Frustrating spins 1/2 on a 7-site fragment of the face-centred cubic lattice

All 7 sites have spin s = 1/2. H = Σ J Sᵢ·Sⱼ over 11 bonds:
J = 4 on 1–5, 3–5
J = 1 on 2–4, 2–6, 4–5, 5–6, 5–7
J = x on 1–3, 2–5, 4–7, 6–7
As x rises from 0, bound the first point x* at which the ground state's total spin changes.

Bounds are rounded outwards (lower ones down, upper ones up), and the intercepts and slopes of the states' lines are rounded up. Percentages come from the printed bounds.

Write H = A + xB. For x ≤ 0, Lieb–Mattis applies to the sublattices {1,3,4,6,7} and {2,5}, of spins 5×1/2 = 5/2 and 2×1/2 = 1, so S = 3/2. Let E be the lowest energy with S = 3/2, and F that of the other 3 sectors. Certified diagonalization (<0.1 s) gives, at x = 0:
S | multiplets | energy ≥ | slope ⟨B⟩ ≤
1/2 | 14 | −5.048 | −0.635
3/2 | 14 | −5.353 | 0.748
5/2 | 6 | −3.918 | 0.631
7/2 | 1 | 3.249 | 1.001

Split B into solvable pieces, with S(…) summing spins:
  S₇·S(4,6) ≥ −(1/2)×(1 + 1) = −1
  S₁·S₃ ≥ −(1/2)×(1/2 + 1) = −0.75
  S₂·S₅ ≥ −(1/2)×(1/2 + 1) = −0.75
So B ≥ −1 − 0.75 − 0.75 = −2.5. By Weyl, F ≥ −5.048 − 2.5x while E's state at x = 0 gives E ≤ −5.352 + 0.748x, so x* ≥ 0.304/3.248 ≥ 0.0935.

E and F are concave, so they lie above their chords and below their states' lines ⟨A⟩ + x⟨B⟩. The spin holds while one of E's lines is under F's chords, and has changed once one of F's lines is under E's chords. A coarse scan first finds the spin changed at x = 0.5, so start there.
x = 0.5: E ≥ −5.042 with line −5.256 + 0.431x, and F ≥ −5.387 (S = 1/2) with line −5.033 − 0.705x.
  −5.352 + 0.748x minus F's chord is −0.304 at 0 and 0.409 at 0.5, so x* ≥ 0.5×0.304/0.713 ≥ 0.213.
  −5.033 − 0.705x minus E's chord is 0.32 at 0 and −0.3435 at 0.5, so x* ≤ 0.5×0.32/0.6635 ≤ 0.242.
x = 0.23: E ≥ −5.191 with line −5.3403 + 0.6496x, and F ≥ −5.1993 (S = 1/2) with line −5.0431 − 0.6785x.
  −5.3403 + 0.6496x minus F's chord is −0.2923 at 0 and 0.008408 at 0.23, so x* ≥ 0.23×0.2923/0.300708 ≥ 0.2235.
  −5.0431 − 0.6785x minus E's chord is 0.3099 at 0 and −0.008155 at 0.23, so x* ≤ 0.23×0.3099/0.318055 ≤ 0.2242.

So 0.2235 ≤ x* ≤ 0.2242. The width is 0.31% of the lower end, and Weyl's bound reached 42% of that end. To first order in x, S = 1/2 would cross at (−5.048 + 5.353)/(0.748 + 0.635) ≈ 0.221. Classical spins start to cant near 0.310. Further diagonalization finds a ground state with S = 1/2 at x = 0.225, 0.5, 1, 1.5, 2, 3, 5 and 10.